Quenched free energy of a disordered monomer–dimer gas on a ladder

Dimers cover bonds of an infinite two-leg ladder without sharing sites. A step adds a rung, with weight u for a dimer on it, and x for each dimer from it to the next rung. Steps are independently of type A with (x, u) = (6, 3) or B with (x, u) = (3, 4), equally likely. Bound γ = lim ⟨ln Z⟩/N = −βf per step.

Bounds are rounded outwards (lower ones down, upper ones up), as are the least and greatest ratios below. Gaps come from the printed numbers.

The state is the number of dimers that reach forward, 0, 1 or 2. From the old state (row) to the new (column), the transfer matrices are A = [4 12 36; 1 6 0; 1 0 0] and B = [5 6 9; 1 3 0; 1 0 0].

By Jensen, averaging Z itself bounds γ from above: (1/2)A + (1/2)B = [9 18 45; 2 9 0; 2 0 0]/2 has the characteristic polynomial 4λ³ − 36λ² − 45λ + 405 and top eigenvalue 9, so γ ≤ 2.1973. Multiplying each type's matrix by some c > 0 only adds ⟨ln c⟩ to γ, but can improve this annealed bound (Morita). Annealing shifts the types' frequencies to 0.575 and 0.425, and c = (3, 4) counters that. It gives [32 60 144; 7 30 0; 7 0 0]/2, with eigenvalue 30.8162, and subtracting (1/2) ln 3 + (1/2) ln 4 leaves γ ≤ 2.1856. Such weights on runs of 2, 3 and 4 steps give 2.185409, 2.1853877 and 2.1853857. From below, ln Z is convex in the entries' logarithms, so each entry may be replaced by its geometric mean: [4.472 8.485 18; 1 4.243 0; 1 0 0] has eigenvalue 8.5484, and γ ≥ 2.1457.

End the product of matrices with the column e = (4, 1, 1), which doesn't change γ. A step M after the k steps W multiplies Z by a weighted mean of the ratios of WMe's components to We's, whatever came earlier. So the mean logarithms of the least and greatest ratio bound γ.
k = 0: Ae = (64, 10, 4): 4 to 16; Be = (35, 7, 4): 4 to 35/4. So ln 4 ≤ γ ≤ (1/2) ln 16 + (1/2) ln(35/4), or 1.386 ≤ γ ≤ 2.471.
k = 1: AAe = (520, 124, 64): 65/8 to 16; ABe = (368, 77, 35): 23/4 to 35/4; BAe = (416, 94, 64): 416/35 to 16; BBe = (253, 56, 35): 253/35 to 35/4. So (1/4) ln(65/8) + (1/4) ln(23/4) + (1/4) ln(416/35) + (1/4) ln(253/35) ≤ γ ≤ (1/2) ln 16 + (1/2) ln(35/4), or 2.074 ≤ γ ≤ 2.471.
k = 2: AAAe = (5872, 1264, 520): 65/8 to 734/65; AABe = (3656, 830, 368): 23/4 to 457/65; ABAe = (5096, 980, 416): 416/35 to 637/46; ABBe = (2944, 589, 253): 253/35 to 8; BAAe = (3920, 892, 520): 65/8 to 446/47; BABe = (2617, 599, 368): 23/4 to 599/94; BBAe = (3220, 698, 416): 416/35 to 140/11; BBBe = (1916, 421, 253): 253/35 to 7.574. The unrounded ratios give 2.074 ≤ γ ≤ 2.220.
k = 3: AAAAe = (57376, 13456, 5872): 9.771 to 734/65; AAABe = (37832, 8636, 3656): 6.442 to 457/65; AABAe = (47120, 10976, 5096): 12.888 to 637/46; AABBe = (27952, 6478, 2944): 7.645 to 8; ABAAe = (45104, 9272, 3920): 8.850 to 9.462; ABABe = (30904, 6211, 2617): 6.064 to 6.338; ABBAe = (36232, 7408, 3220): 12.307 to 140/11; ABBBe = (21824, 4442, 1916): 341/46 to 7.574; BAAAe = (41624, 9664, 5872): 10.618 to 734/65; BAABe = (26572, 6146, 3656): 949/140 to 457/65; BABAe = (35104, 8036, 5096): 13.413 to 637/46; BABBe = (20531, 4711, 2944): 7.845 to 8; BBAAe = (29632, 6596, 3920): 9.202 to 9.450; BBABe = (19991, 4414, 2617): 6.208 to 6.324; BBBAe = (24032, 5314, 3220): 12.542 to 140/11; BBBBe = (14383, 3179, 1916): 7.506 to 7.574. The unrounded ratios give 2.172 ≤ γ ≤ 2.218.

Gaps are relative to the plain annealed bound's excess over the last row's midpoint, 0.0119.
k | sequences | γ ≥ | γ ≤ | gap | time
3 | 16 | 2.172 | 2.218 | 387% | <0.01 s
4 | 32 | 2.172 | 2.190 | 151% | <0.01 s
5 | 64 | 2.1837 | 2.1893 | 47% | <0.01 s
6 | 128 | 2.1837 | 2.1860 | 19% | <0.01 s
7 | 256 | 2.18518 | 2.18586 | 5.7% | <0.01 s
8 | 512 | 2.18519 | 2.18546 | 2.3% | <0.01 s
10 | 2,048 | 2.185362 | 2.185395 | 0.28% | <0.01 s
12 | 8,192 | 2.1853824 | 2.1853865 | 0.034% | 0.05 s
14 | 32,768 | 2.18538491 | 2.18538541 | 0.0042% | 0.2 s

The periodic chain AB = [68 60 36; 11 24 9; 5 6 9] grows at 2.2093 per step, above γ. Long pure stretches, with eigenvalues 10.2929 and 7.5229, give 2.1747, below γ.